Casimir bounds for Mn₈ as a sawtooth ring of 4 triangles

Sites 1, 3, 5, 7 are Mn³⁺ (s = 2); sites 2, 4, 6, 8 are Mn⁴⁺ (s = 3/2). H = Σ J Sᵢ·Sⱼ over 12 bonds (model values, cm⁻¹):
J = 20 on 1–2, 1–8, 2–3, 3–4, 4–5, 5–6, 6–7, 7–8
J = −4 on 1–3, 1–7, 3–5, 5–7
Bound E₀, the lowest of its 160,000 energies, by splitting H into solvable pieces.

Bounds are rounded outwards (lower ones down, upper ones up). Gaps, the slack and its shares come from the printed numbers.

If H is a sum of pieces, E₀ is at least the sum of their lowest eigenvalues. S(A) sums the spins on the sites A, so S(A)² = Σ s(s+1) + 2Σ Sᵢ·Sⱼ. Two such spins of sizes a and b, coupled to c (written a ⊗ b → c), have S(A)·S(B) = [c(c+1) − a(a+1) − b(b+1)]/2. Images are under the 8 symmetries generated by (2 8)(3 7)(4 6) and (1 3)(4 8)(5 7).

Minimizing each bond, E₀ ≥ −8×20×(3/2)×(2 + 1) − 4×4×2×2 = −784. That would need S₂·S(1,3) = −2×4.5 = −9, below its minimum −7.5.

A star is a site with some of its neighbours. A linear program shares the couplings among stars:
  20 S₂·S(1,3) ≥ −20×(3/2)×(4 + 1) = −150; likewise S₄·S(3,5), S₆·S(5,7) and S₈·S(1,7)
  −4 S₁·S₃ ≥ −4×2×2 = −16; likewise S₁·S₇, S₃·S₅ and S₅·S₇
So E₀ ≥ −4×150 − 4×16 = −664. Triangles such as S(1,2,3)² gain nothing. Bicliques such as S(1,5)·S(3,7) gain nothing.

Any state's mean energy bounds E₀ from above. A collinear state with 2, 4, 6, 8 down satisfies every bond and gives −8×60 − 4×16 = −544. In a coupled state Sᵢ acts as gᵢS(A) (projection theorem), with g = 1 at first. Joining A to B adds the energy K times the product S(A)·S(B), where K = Σ J gᵢgⱼ over the bonds between them:
  Align S(1,7) to 4: g = 1/2, inner bonds −4×4 = −16.
  Align S(2,4) to 3: g = 1/2.
  S(1,7) with S₈, 4 ⊗ 3/2 → 5/2: product (8.75 − 20 − 3.75)/2 = −7.5, K = 2×20×(1/2) = 20, energy −150; g scales by (20 − 7.5)/8.75 = 10/7 and −3/7.
  S(1,7,8) with S₅, 5/2 ⊗ 2 → 9/2: product (24.75 − 8.75 − 6)/2 = 5, K = −4×(5/7) = −20/7, energy −100/7; g scales by (8.75 + 5)/24.75 = 5/9 and 4/9.
  S(1,5,7,8) with S₆, 9/2 ⊗ 3/2 → 3: product (12 − 24.75 − 3.75)/2 = −8.25, K = 20×(4/9) + 20×(25/63) = 1060/63, energy −2915/21; g scales by (24.75 − 8.25)/12 = 11/8 and −3/8.
  S(1,5,6,7,8) with S₃, 3 ⊗ 2 → 5: product (30 − 12 − 6)/2 = 6, K = −4×(275/504) − 4×(11/18) = −583/126, energy −583/21; g scales by (12 + 6)/30 = 3/5 and 2/5.
  S(1,3,5,6,7,8) with S(2,4), 5 ⊗ 3 → 2: product (6 − 30 − 12)/2 = −18, K = 20×(55/168)×(1/2) + 2×20×(2/5)×(1/2) + 20×(11/30)×(1/2) = 1255/84, energy −3765/14.
So E₀ ≤ −16 − 150 − 100/7 − 2915/21 − 583/21 − 3765/14 = −8621/14, with S = 2.

method | certified E₀ | relative gap to −641.42
12 bonds | ≥ −784.00 | 22%
+ 48 stars | ≥ −664.00 | 3.5%
+ 4 triangles | ≥ −664.00 | 3.5%
+ 1 biclique | ≥ −664.00 | 3.5%
+ mixtures of S(A)², S(B)², S(A)·S(B) (<0.1 s) | ≥ −664.00 | 3.5%
SDP, ⟨O†O⟩ ≥ 0 for O linear in the spins (6 moments, <0.1 s) | ≥ −854.95 | 33%
SDP, O quadratic (71 moments, <0.1 s) | ≥ −643.49 | 0.32%
collinear | ≤ −544.00 | 15%
coupled | ≤ −615.78 | 4.0%
matrix-product state (70 multiplets kept, S = 2, 0.7 s) | ≤ −641.42 | 0

Uncertified ⟨Sᵢ·Sⱼ⟩, averaged over images, in the matrix-product state (coupled state in brackets): −3.64 (−3.49) on 1–2, 3.72 (3.63) on 1–3. The last split's slack, −641.42 + 664 = 22.58, divides among its pieces by how far their means in that state (from unrounded correlations) exceed their minima:
piece | mean | minimum | share with images
20 S₂·S(1,3) | −145.47 | −150 | 80%
−4 S₁·S₃ | −14.89 | −16 | 20%